The mean repulsion in the lowest ¹D level of Ar¹⁴⁺, from bounds on energies

Ar¹⁴⁺ has four electrons around a clamped point nucleus of charge Z = 18. In the continuum, H = Σᵢ(pᵢ²/2 − 18/rᵢ) + Σᵢ<ⱼ 1/rᵢⱼ hartree. The sector ¹D has spin 0, L = 2 and even parity, with multiplets at E₁ ≤ E₂ ≤ …. Enclose the mean of A = Σᵢ<ⱼ 1/rᵢⱼ in the exact state at E₁.

Bounds are rounded outwards (lower ones down, upper ones up), with the last percentage rounded down. Widths and that percentage come from the printed numbers.

Let E(s) be the lowest ¹D level of H + sA. Using the exact state as a trial function for it gives E(s) ≤ E₁ + s⟨A⟩. So an upper bound on E₁ and a lower bound on E(s) confine ⟨A⟩, from below if s > 0 and from above if s < 0. With 320 Gaussians exp(−Σ aᵢⱼ rᵢ·rⱼ) times (uₓ + iu_y)(vₓ + iv_y), with u and v linear in the rᵢ, projected on ¹D, E₁ ≤ −374.86502. That state has ⟨A⟩ = 28.803, which isn't a bound. A separate calculation gives E₁ ≥ −374.867 and E₂ ≥ −359.107.

The free step is s = −1, where the sector begins with 1s²2p² at −405. It gives ⟨A⟩ ≤ 30.135. For comparison, unscreened orbitals (1s²2p²) have, in Slater integrals, F⁰(1s,1s) + 4F⁰(1s,2p) − 2G¹(1s,2p)/3 + F⁰(2p,2p) + F²(2p,2p)/25 = (5/8 + 236/243 − 224/6561 + 93/512 + 9/2560)Z ≈ 1.7472Z = 31.450.

Smaller steps need Temple's inequality, and so a lower bound ρ on the second level of H + sA. For s > 0, A ≥ 0 lets ρ stay at −359.107. For s < 0, H + sA = (1 − |s|)H + |s|(H − A), so ρ = −359.107(1 − |s|) − 405|s| will do. We reoptimize the Gaussians for each s, and use the form of the inequality that weights the residual by inverse kinetic energy, in ball arithmetic. The sixth column is the width of E(s)'s enclosure divided by the size of s.
s | ρ | E(s) ≤ | E(s) ≥ | ⟨A⟩ | width per step | seconds
−0.3 | −372.875 | −383.62689 | −383.62966 | ≤ 29.216 | 0.0092 | 310
−0.1 | −363.697 | −377.75879 | −377.76131 | ≤ 28.963 | 0.025 | 310
−0.03 | −360.484 | −375.73032 | −375.73281 | ≤ 28.927 | 0.083 | 300
0.03 | −359.107 | −374.00216 | −374.00487 | ≥ 28.671 | 0.090 | 330
0.1 | −359.107 | −371.99827 | −372.00168 | ≥ 28.633 | 0.034 | 300
0.3 | −359.107 | −366.34629 | −366.35409 | ≥ 28.369 | 0.026 | 310

The best steps are 0.03 and −0.03, so 28.671 ≤ ⟨A⟩ ≤ 28.927, a width of 0.89% of 28.803. At s = 0 the same inequality gives E₁ ≥ −374.86759, a width of only 0.0026. The upper bounds at s = 0 and ±0.3 bend as −1.4s², so a step costs about 1.4|s| + 0.0026/|s|. That is least at |s| = 0.043, where the two sides add up to 0.24, against the actual 0.26.

With −374.867 ≤ E₁ ≤ −374.86502, the virial theorem 2E₁ = ⟨A⟩ − 18⟨Σ1/rᵢ⟩ puts ⟨Σ1/rᵢ⟩ in [43.244, 43.259], against 45.00 without repulsion. By Jensen's inequality the mean distance between two electrons is at least 6/28.927 ≥ 0.207, and the trial state's is 0.318. The unscreened 31.450 is at least 8.7% too high.